Covering a molecule with small reduced density matrices: 12 electrons in 8 orbitals of NiO(CH₃)⁻ with its Ni–O bond stretched to 2.10 Å

NiO(CH₃)⁻, linear at the metal, with its Ni–O bond stretched from 1.62 to 2.10 Å. Its heavy atoms lie along y. Bond lengths in Å: Ni–C 1.96. We keep 12 electrons in 8 delocalized ROHF/def2-SVP orbitals of the triplet, named by their main parts, and freeze the other 34. Filled in the mean field: 1 = s(O) + σ(Ni–O), 2 = sp(C), 3 = px(O), 4 = pz(O), 5 = s(O) − σ(Ni–O). Half filled: 6 = d(Ni), 7 = d′(Ni). Empty: 8 = σ*(O–Ni–C).

H = Σ h_pq E_pq + ½ Σ (pq|rs)(E_pq E_rs − δ_qr E_ps), where E_pq = a_p†a_q + b_p†b_q, and a and b annihilate up and down electrons. Our bounds are for this finite model, defined by these rounded integrals, with h_pq = h_qp, (pq|rs) = (qp|rs) = (rs|pq) and all others zero. Repulsion integrals under 5 were replaced by their mean field. All energies are in millihartree.
h11 = −5845, h22 = −2906, h33 = −5066, h44 = −5066, h55 = −4524, h66 = −4330, h77 = −4330, h88 = −3656, h12 = 87, h15 = −50, h18 = −414, h25 = 304, h28 = 46, h36 = 50, h47 = 50, h58 = 951
(11|11) = 741, (11|22) = 163, (11|33) = 691, (11|44) = 691, (11|55) = 552, (11|66) = 260, (11|77) = 260, (11|88) = 410, (22|22) = 513, (22|33) = 163, (22|44) = 163, (22|55) = 205, (22|66) = 362, (22|77) = 362, (22|88) = 271, (33|33) = 695, (33|44) = 628, (33|55) = 509, (33|66) = 258, (33|77) = 256, (33|88) = 383, (44|44) = 695, (44|55) = 509, (44|66) = 256, (44|77) = 258, (44|88) = 383, (55|55) = 475, (55|66) = 313, (55|77) = 313, (55|88) = 364, (66|66) = 1039, (66|77) = 947, (66|88) = 345, (77|77) = 1039, (77|88) = 345, (88|88) = 332
(13|13) = 138, (14|14) = 138, (15|15) = 103, (18|18) = 57, (25|25) = 25, (28|28) = 40, (34|34) = 33, (35|35) = 27, (36|36) = 7, (38|38) = 16, (45|45) = 27, (47|47) = 7, (48|48) = 16, (58|58) = 108, (67|67) = 46
(11|12) = −22, (11|15) = 37, (11|18) = 71, (11|25) = −57, (11|36) = −33, (11|47) = −33, (11|58) = −204, (22|12) = 8, (22|15) = −17, (22|25) = 68, (22|28) = 64, (22|36) = 13, (22|47) = 13, (22|58) = 58, (33|12) = −20, (33|15) = 35, (33|18) = 63, (33|25) = −52, (33|36) = −34, (33|47) = −29, (33|58) = −176, (44|12) = −20, (44|15) = 35, (44|18) = 63, (44|25) = −52, (44|36) = −29, (44|47) = −34, (44|58) = −176, (55|12) = −12, (55|15) = 21, (55|18) = 33, (55|25) = −42, (55|36) = −14, (55|47) = −14, (55|58) = −128, (66|12) = 11, (66|15) = −48, (66|18) = 10, (66|25) = −12, (66|28) = −43, (66|36) = 52, (66|47) = 46, (66|58) = 57, (77|12) = 11, (77|15) = −48, (77|18) = 10, (77|25) = −12, (77|28) = −43, (77|36) = 46, (77|47) = 52, (77|58) = 57, (88|15) = −16, (88|18) = 43, (88|25) = −12, (88|28) = 7, (88|58) = −63
(12|15) = −14, (12|58) = 12, (13|16) = −11, (13|23) = −5, (13|35) = 9, (13|38) = 13, (14|17) = −11, (14|24) = −5, (14|45) = 9, (14|48) = 13, (15|18) = −57, (15|28) = 9, (15|36) = −9, (15|47) = −9, (15|58) = −31, (18|58) = −24, (25|28) = 24, (25|58) = 25, (35|38) = −12, (36|47) = 6, (36|58) = 18, (45|48) = −12, (47|58) = 18

We want to raise a lower bound on the energy E of the lowest triplet by treating small clusters of orbitals exactly. Which clusters should they be, and how much does it matter that they agree where they overlap? The variational 2-RDM (two-electron reduced density matrix) lower bound, or bootstrap, is a semidefinite program. Its unknowns are the one- and two-body moments (expectation values), and it minimizes ⟨H⟩ under conditions that the true state meets. The moments that it finds, the minimizer, need not be those of any state. They can be taken real, and averaged over spin rotations and the changes of orbitals' signs that leave H unchanged. For an open shell, averaging over rotations makes the program smaller but the bound weaker. We start with the sum rules ⟨N⟩ = 12, ⟨E_pq N⟩ = 12⟨E_pq⟩ and ⟨S²⟩ = 2, and with ⟨O†O⟩ ≥ 0 for every O that removes two electrons (the P condition), adds two (Q) or moves one (G). At each step we try several further conditions, and keep the cheapest that gains at least three quarters as much as the best.

For orbital 1, say, α1 = a1†a1, β1 = b1†b1, α1′ = 1 − α1, n1 = E11, q1 = n1 − 1, S1 is its spin, and s1 projects on single occupation. A configuration lists the number of electrons in each orbital. The upper bound comes from a truncated configuration-interaction (CI) trial state, here CISD (up to two electrons moved from 22222110), at −29585.550. Its main configurations, with their weights rounded down, are 22222110 95.1%, 22220112 3.9%, 22221111 0.32%, 22121211 0.10%, 22211121 0.10%, 12221112 0.09%. We build several such states with the help of full CI, which is affordable here, and pick one with a small error. Full CI also guides the search, by showing how much is left to gain. Numbers are computed in floating point unless they are called proved. Proved bounds are rounded outwards. Unproved energies and gains can be off by 1 in their last digit, as we round them so that they add up. Working uses the printed numbers, an expectation value given without working uses the unrounded moments, and a 0 may be a small number rounded.

Step 1. P, Q and G give −29587.452, which leaves a gap of 1.902. We show a few of the moments, rounded, in units of 10⁻⁴. We mostly pick ones that differ a lot from the trial state's, or that a test below depends on.
moment | meaning | trial state | minimizer
q6 | excess electrons in d(Ni) | 17 | 133
q7 | excess electrons in d′(Ni) | 17 | 133
s6 | d(Ni) singly occupied | 9983 | 9867
s7 | d′(Ni) singly occupied | 9983 | 9867
q6q7 | excess electrons in d(Ni) times excess electrons in d′(Ni) | 0 | −104
E85 | an electron from orbital 5 to σ*(O–Ni–C) | 605 | 443
E63E85 | electrons from px(O) to d(Ni) and from orbital 5 to σ*(O–Ni–C) | −449 | −808
Against the trial state, the minimizer changes the terms of H that move no electrons by +3.23. Among the others, it saves most on moving an electron from orbital 5 to σ*(O–Ni–C) (−1.92), then two electrons from px(O) and orbital 5 to d(Ni) and σ*(O–Ni–C) (−1.29), then two electrons from pz(O) and orbital 5 to d′(Ni) and σ*(O–Ni–C) (−1.29).

Erdahl's T1 condition is ⟨O†O + OO†⟩ ≥ 0 for any sum O of products of three annihilators. The three-body terms cancel. T2 is like T1, but for products of a creator followed by two annihilators. The negative eigenvalues of the whole T1 matrix, over spin orbitals, add up to −206 in those units, with most weight on products of the orbitals 558 (29%), 588 (11%), 388 (11%) and 488 (11%). Those of T2 add up to −1422, led by 8†68 (9%), 8†78 (9%), 8†58 (6%) and 6†58 (5%).

To find the numbered tests, we scan thousands of simple inequalities at the minimizer, and pick a few that it breaks, favouring short ones with a large estimated gain.

(1) X = q6 + q7, the electrons in d(Ni) and d′(Ni) less 2, takes integer values, so X² ≥ X.
⟨X⟩ = ⟨q6 + q7⟩ = 133 + 133 = 266
⟨X²⟩ = ⟨2 − s6 − s7 + 2 q6q7⟩ = 20000 − 9867 − 9867 + 2(−104) = 58
⟨½X(X − 1)⟩ = ½(58) − ½(266) = −104, which is impossible. The trial state gives 0.2.

We can ask that a few orbitals have a positive reduced density matrix, with only the electron numbers and spins that the other orbitals can complete. Its higher moments are new unknowns, shared with any other condition on those orbitals.
A condition's cost is its number of Lagrange multipliers: one for an equation or inequality, and r(r + 1)/2 for each spin block with r rows, which makes 6304 for P, Q and G. Its least eigenvalue is that of its matrix at the current minimizer, in the moments' units, with a row for each distinct product of operators. Its gain is the rise in the bound when we add it and solve again. A density matrix has a row for each allowed state. Higher moments are chosen to make the least eigenvalue as large as possible, even where kept conditions share them.
We rank the small sets of orbitals by an estimate of their gain, and try the leading ones and a few others. Once we have kept two sets of four orbitals, we rank only sets of three, and try a set of four only if a test points to it or it was a runner-up in the last step.
condition | cost | least eigenvalue | gain
density matrix of {6,7} | 14 | −21 | 0.861
density matrix of {1,5,8} | 77 | −1.0 | 0.162
density matrix of {2,5,8} | 77 | −1.3 | 0.137
density matrix of {5,7,8} | 77 | −7.0 | 0.085
density matrix of {6,7,8} | 77 | −7.4 | 0.866
density matrix of {1,2,5,8} | 427 | −0.64 | 0.269
density matrix of {5,6,7,8} | 427 | −4.0 | 0.884
We keep the density matrix of {6,7}, and the gap falls to 1.041.

T2′ extends T2 by letting each of its two squares add its own single annihilators, on any of the same orbitals, to O. Braces limit O to some orbitals. Doublet or quartet limits O to that spin. Three-positivity is ⟨O†O⟩ ≥ 0 for every O with terms of degree one and three, with the three-body moments as new unknowns.
How much of that density matrix was needed? Each of these follows from it, and is tried in its place.
condition | cost | least eigenvalue | gain | part of its gain
T1 on {6,7} | 3 | 15 | 0.000 | 0%
quartet T2 on {6,7} | 3 | 6538 | 0.000 | 0%
density matrices of {6} and {7} | 6 | 0.13 | 0.000 | 0%
T2′ on {6,7} | 81 | 6.2 | 0.000 | 0%
T1 on {6,7} plus T2′ on {6,7} | 84 | – | 0.000 | 0%
three-positivity on {6,7} | 122 | −9.2 | 0.366 | 43%

Step 2.
moment | meaning | trial state | minimizer
q6 | excess electrons in d(Ni) | 17 | 29
S6·S8 | spin correlation of d(Ni) and σ*(O–Ni–C) | 0 | 41
S7·S8 | spin correlation of d′(Ni) and σ*(O–Ni–C) | 0 | 41
E85 | an electron from orbital 5 to σ*(O–Ni–C) | 605 | 523
E74q6 | an electron from pz(O) to d′(Ni), times excess electrons in d(Ni) | −1 | −43

(2) This tests the amplitude for moving an electron from pz(O) to d′(Ni) with the T2 operators u = b4†a6b6 and v = b7†a6b6, writing (u,v) for ⟨u†v + vu†⟩.
(u,u) = ⟨β4′α6β6 + β4α6′β6′⟩ = ⟨1 − β4′ − α6 − β6 + β4′α6 + β4′β6 + α6β6⟩ = 10000 − 37 − 5015 − 5015 + 17 + 21 + 30 = 1
(v,v) = ⟨α6β6β7′ + α6′β6′β7⟩ = ⟨β7 + α6β6 − α6β7 − β6β7⟩ = 5015 + 30 − 1686 − 3342 = 17
(u,v) = ⟨b7†b4 − b7†b4α6 − b7†b4β6⟩ = 147 − 90 − 36 = 21
For O = u − v, (O,O) = 1 + 17 − 2(21) = −24, which is impossible. The trial state gives 7.6.

An independent density matrix keeps its higher moments to itself, which matters only if it has two or more orbitals in common with another.
condition | cost | least eigenvalue | gain if independent | gain
density matrix of {3,5,8} | 77 | 0 | – | 0.000
density matrix of {3,6,7} | 77 | −1.9 | 0.129 | 0.129
density matrix of {4,5,7} | 77 | −2.5 | – | 0.033
density matrix of {4,6,7} | 77 | −1.9 | 0.129 | 0.129
density matrix of {6,7,8} | 77 | −2.6 | 0.005 | 0.005
density matrix of {3,4,6,7} | 427 | −0.86 | 0.356 | 0.356
density matrix of {4,5,7,8} | 427 | −2.3 | – | 0.091
density matrix of {5,6,7,8} | 427 | −1.3 | 0.023 | 0.023
We keep the density matrix of {3,4,6,7}, and the gap falls to 0.685.

Step 3. The unit is now 10⁻⁵.
moment | meaning | trial state | minimizer
q6n8 | excess electrons in d(Ni) times electrons in σ*(O–Ni–C) | 106 | 249
S5·S6 | spin correlation of orbital 5 and d(Ni) | 0 | 222
S5·S7 | spin correlation of orbital 5 and d′(Ni) | 0 | 222
E85 | an electron from orbital 5 to σ*(O–Ni–C) | 6050 | 5599
E85q6 | an electron from orbital 5 to σ*(O–Ni–C), times excess electrons in d(Ni) | −119 | −175

The negative eigenvalues of T1 add up to −1609, led by 588 (19%), 567 (11%), 566 (10%) and 577 (10%). Those of T2 add up to −8184, led by 8†66 (5%), 8†77 (5%), 8†67 (5%) and 5†56 (3%).

(3) This tests the amplitude for moving an electron from orbital 5 to σ*(O–Ni–C) with the T2 operators u = b5†a6b6 and v = b8†a6b6.
(u,u) = ⟨β5′α6β6 + β5α6′β6′⟩ = ⟨1 − β5′ − α6 − β6 + β5′α6 + β5′β6 + α6β6⟩ = 100000 − 4304 − 50074 − 50074 + 2263 + 2115 + 150 = 76
(v,v) = ⟨α6β6β8′ + α6′β6′β8⟩ = ⟨β8 + α6β6 − α6β8 − β6β8⟩ = 4861 + 150 − 2520 − 2466 = 25
(u,v) = ⟨b8†b5 − b8†b5α6 − b8†b5β6⟩ = 2799 − 1311 − 1401 = 87
For O = u − v, (O,O) = 76 + 25 − 2(87) = −73, which is impossible. The trial state gives 56.

condition | cost | least eigenvalue | gain if independent | gain
density matrix of {1,7,8} | 77 | −3.9 | – | 0.000
density matrix of {2,5,8} | 77 | −0.95 | – | 0.006
density matrix of {2,6,8} | 77 | −4.4 | – | 0.001
density matrix of {2,7,8} | 77 | −4.4 | – | 0.001
density matrix of {5,6,8} | 77 | −17 | – | 0.012
density matrix of {3,5,6,8} | 427 | −14 | 0.037 | 0.039
density matrix of {4,5,7,8} | 427 | −14 | 0.037 | 0.039
We keep the density matrix of {3,5,6,8}, and the gap falls to 0.646.

Step 4.
moment | meaning | trial state | minimizer
q7n8 | excess electrons in d′(Ni) times electrons in σ*(O–Ni–C) | 106 | 375
S4·S6 | spin correlation of pz(O) and d(Ni) | 43 | −116
S4·S7 | spin correlation of pz(O) and d′(Ni) | 0 | −165
E85 | an electron from orbital 5 to σ*(O–Ni–C) | 6050 | 5580
E85q7 | an electron from orbital 5 to σ*(O–Ni–C), times excess electrons in d′(Ni) | −119 | −161
Against the trial state, the minimizer changes the terms of H that move no electrons by +1.56. Among the others, it saves most on moving an electron from orbital 5 to σ*(O–Ni–C) (−1.05), then two electrons from pz(O) and orbital 5 to d′(Ni) and σ*(O–Ni–C) (−0.49), then two electrons from px(O) and orbital 5 to d(Ni) and σ*(O–Ni–C) (−0.41).

(4) This tests the amplitude for moving an electron from orbital 5 to σ*(O–Ni–C) with the T2 operators u = b5†a7b7 and v = b8†a7b7.
(u,u) = ⟨β5′α7β7 + β5α7′β7′⟩ = ⟨1 − β5′ − α7 − β7 + β5′α7 + β5′β7 + α7β7⟩ = 100000 − 4303 − 50082 − 50082 + 2187 + 2201 + 166 = 87
(v,v) = ⟨α7β7β8′ + α7′β7′β8⟩ = ⟨β8 + α7β7 − α7β8 − β7β8⟩ = 4726 + 166 − 2416 − 2498 = −22, which is already impossible
(u,v) = ⟨b8†b5 − b8†b5α7 − b8†b5β7⟩ = 2790 − 1404 − 1305 = 81
For O = u − v, (O,O) = 87 + (−22) − 2(81) = −97, which is impossible. The trial state gives 56.

condition | cost | least eigenvalue | gain if independent | gain
density matrix of {1,3,7} | 77 | 0.01 | 0.000 | 0.000
density matrix of {2,3,8} | 77 | −6.5 | 0.019 | 0.020
density matrix of {2,7,8} | 77 | −9.0 | – | 0.010
density matrix of {4,7,8} | 77 | −20 | 0.034 | 0.037
density matrix of {5,7,8} | 77 | −11 | 0.025 | 0.025
The last addition has raised the gain of the density matrix of {2,7,8} from 0.001 to 0.010. We keep the density matrix of {4,7,8}, and the gap falls to 0.609.

Step 5.
moment | meaning | trial state | minimizer
q7n8 | excess electrons in d′(Ni) times electrons in σ*(O–Ni–C) | 106 | 270
S4·S7 | spin correlation of pz(O) and d′(Ni) | 0 | −107
S7·S8 | spin correlation of d′(Ni) and σ*(O–Ni–C) | 0 | 180
E85 | an electron from orbital 5 to σ*(O–Ni–C) | 6050 | 5554
E85q7 | an electron from orbital 5 to σ*(O–Ni–C), times excess electrons in d′(Ni) | −119 | −224

The negative eigenvalues of T1 add up to −374, led by 577 (35%), 588 (20%), 488 (17%) and 578 (8%). Those of T2 add up to −3710, led by 4†58 (6%), 8†77 (6%), 2†48 (4%) and 8†78 (4%).

(5) This tests the amplitude for moving an electron from orbital 5 to σ*(O–Ni–C) with the T2 operators u = b8†a7b7, v = b5†a7b7 and w = b5†b4a7.
(u,u) = ⟨α7β7β8′ + α7′β7′β8⟩ = ⟨β8 + α7β7 − α7β8 − β7β8⟩ = 87
(v,v) = ⟨β5′α7β7 + β5α7′β7′⟩ = ⟨1 − β5′ − α7 − β7 + β5′α7 + β5′β7 + α7β7⟩ = 118
(w,w) = ⟨β4β5′α7 + β4′β5α7′⟩ = ⟨β4′ − β4′β5′ − β4′α7 + β5′α7⟩ = 2221
(u,v) = ⟨b8†b5 − b8†b5α7 − b8†b5β7⟩ = 112
(u,w) = ⟨−b4†b8†b7b5⟩ = 372
(v,w) = ⟨b7†b4 − b7†b4β5′ − b7†b4α7⟩ = 204
For O = 8u − 5v − w, (O,O) = 64(87) + 25(118) + 2221 − 80(112) − 16(372) + 10(204) = −2133, which is impossible. The trial state gives 2367.

condition | cost | least eigenvalue | gain if independent | gain
density matrix of {1,2,8} | 77 | −0.18 | – | 0.003
density matrix of {2,3,8} | 77 | −2.7 | 0.006 | 0.007
density matrix of {2,5,8} | 77 | −1.2 | 0.010 | 0.010
density matrix of {2,6,8} | 77 | −4.2 | 0.004 | 0.005
density matrix of {4,5,8} | 77 | −0.03 | 0.000 | 0.002
density matrix of {5,7,8} | 77 | −8.3 | 0.011 | 0.017
density matrix of {4,5,7,8} | 427 | −9.5 | 0.035 | 0.035
We keep the density matrix of {4,5,7,8}, and the gap falls to 0.574.

These five additions cost 1372. Leaving out each addition in turn would lose 0.000, 0.133, 0.072, 0.000 and 0.035. So the density matrix of {4,7,8}, for one, could now be dropped. For comparison, P, Q and G would leave 1.714 with all of T1 at a cost of 15792, or 0.470 with all of T2′ at a cost of 164856.

For the member of the multiplet with Sz = S, which S₊ annihilates, instead of the average over rotations, P, Q and G alone would cost 18200 and leave an energy gap of 0.703.

For the conditions that we kept, the Lagrange multipliers write H as a constant plus terms with nonnegative expectation values (a sum-of-squares certificate, too long to print). Rounding them and the trial state, checking in exact arithmetic and rounding the result outwards proves −29586.124 ≤ E ≤ −29585.550.
Evaluating the certificate in the trial state shows where the remaining gap is, rounded so as to add up: 0.155 in Q, 0.312 in G, 0.017 in the density matrix of {3,4,6,7}, 0.045 in the density matrix of {3,5,6,8} and 0.045 in the density matrix of {4,5,7,8}. The other conditions have under 0.001 each. Full CI gives −29585.986, so 0.436 of the gap is the trial state's own error.